The binding threshold of a well with an algebraic tail in three dimensions

(a) A particle in three dimensions has H = −∇² + V with V = gP and P = 1/(1 + r²)³ − 2/(1 + r²)⁴ (ħ²/2m = 1). Enclose the coupling g* > 0 above which it has a negative level.
(b) As in (a), with P = 1/(1 + r²)³ − 4/(1 + r²)⁴.

Bounds are rounded outwards (lower ones down, upper ones up). Gaps and percentages come from the rounded numbers as printed.

(a) A lowest bound state would be nodeless, and so lie among radial states. Here ∇²ψ = ψ″ + 2ψ′/r, with weight r². Put y = 1/(1 + r²) ∈ (0, 1], so that y′ = −2ry², r² = 1/y − 1 and P = y³ − 2y⁴. For real W(r), integrating ‖ψ′ + Wψ‖² by parts gives H = A†A + U, with A = d/dr + W and U = V + div W − W², where div W = W′ + 2W/r. As A†A ≥ 0, H ≥ inf U, and a number lies under U if the difference can be written with no negative term. If U ≥ 0 at some g, nothing binds there or at any smaller g.

At g = 7, W = r(y/2 + 2y²) has
  div W = y/2 − y² + 8y³ and W² = y/4 + 7y²/4 + 2y³ − 4y⁴
  U = y/4 − 11y²/4 + 13y³ − 10y⁴ = y(y − 1/8)²(21/2 − 10y) + 11y/128 + y²/32 ≥ 0
so g* ≥ 7.

At g = 11, W = r(y + 3y³) has
  div W = y + 2y² − 9y³ + 18y⁴ and W² = y − y² + 6y³ − 6y⁴ + 9y⁵ − 9y⁶
  U = 3y² − 4y³ + 2y⁴ − 9y⁵ + 9y⁶ = y²(y − 3/4)²(27/16 + 9y/2 + 9y²) + 2y²(y − 1)² + 13y²/256 ≥ 0
so g* ≥ 11.

Take ψ = (1 + y)φ with φ = y. Averaging over the normalized φ², ⟨yⁿ⁺¹⟩/⟨yⁿ⟩ = (2n + 1)/(2(n + 2)), so ⟨y⟩ = 1/4, ⟨y²⟩ = 1/8, ⟨y³⟩ = 5/64, ⟨y⁴⟩ = 7/128, ⟨y⁵⟩ = 21/512 and ⟨y⁶⟩ = 33/1024. Then
  kinetic = ⟨4y + 12y² − 16y⁴⟩ = 1 + 3/2 − 7/8 = 13/8
  potential/g = ⟨y³ − 3y⁵ − 2y⁶⟩ = 5/64 − 63/512 − 33/512 = −7/64
so it binds once g > (13/8)/(7/64) = 104/7, and g* ≤ 104/7 < 14.9.

So 11.0 ≤ g* ≤ 14.9, a gap of 28% of g* itself. Numerically (uncertified) g* ≈ 13.75. On the same scale the lower bounds 7.0 and 11.0 miss it by 49% and 20%, and the upper by 8.4%.

(b) Put y = 1/(1 + r²) ∈ (0, 1], so that y′ = −2ry², r² = 1/y − 1 and P = y³ − 4y⁴.

At g = 2, W = r(y + y²) has
  div W = y + y² + 4y³ and W² = y + y² − y³ − y⁴
  U = 7y³ − 7y⁴ = 7y³(1 − y) ≥ 0
so g* ≥ 2.

At g = 3, W = r(y + y² + y³) has
  div W = y + y² + y³ + 6y⁴ and W² = y + y² + y³ − y⁴ − y⁵ − y⁶
  U = 3y³ − 5y⁴ + y⁵ + y⁶ = y³(1 − y)²(3 + y) ≥ 0
so g* ≥ 3.

Take ψ = φ = y. Averaging over the normalized φ², ⟨yⁿ⁺¹⟩/⟨yⁿ⟩ = (2n + 1)/(2(n + 2)), so ⟨y⟩ = 1/4, ⟨y²⟩ = 1/8, ⟨y³⟩ = 5/64 and ⟨y⁴⟩ = 7/128. Then
  kinetic = ⟨4y − 4y²⟩ = 1 − 1/2 = 1/2
  potential/g = ⟨y³ − 4y⁴⟩ = 5/64 − 7/32 = −9/64
so it binds once g > (1/2)/(9/64) = 32/9, and g* ≤ 32/9 < 3.56.

So 3.00 ≤ g* ≤ 3.56, a gap of 17% of g* itself. Numerically (uncertified) g* ≈ 3.250. On the same scale the lower bounds 2.00 and 3.00 miss it by 38% and 7.7%, and the upper by 9.5%.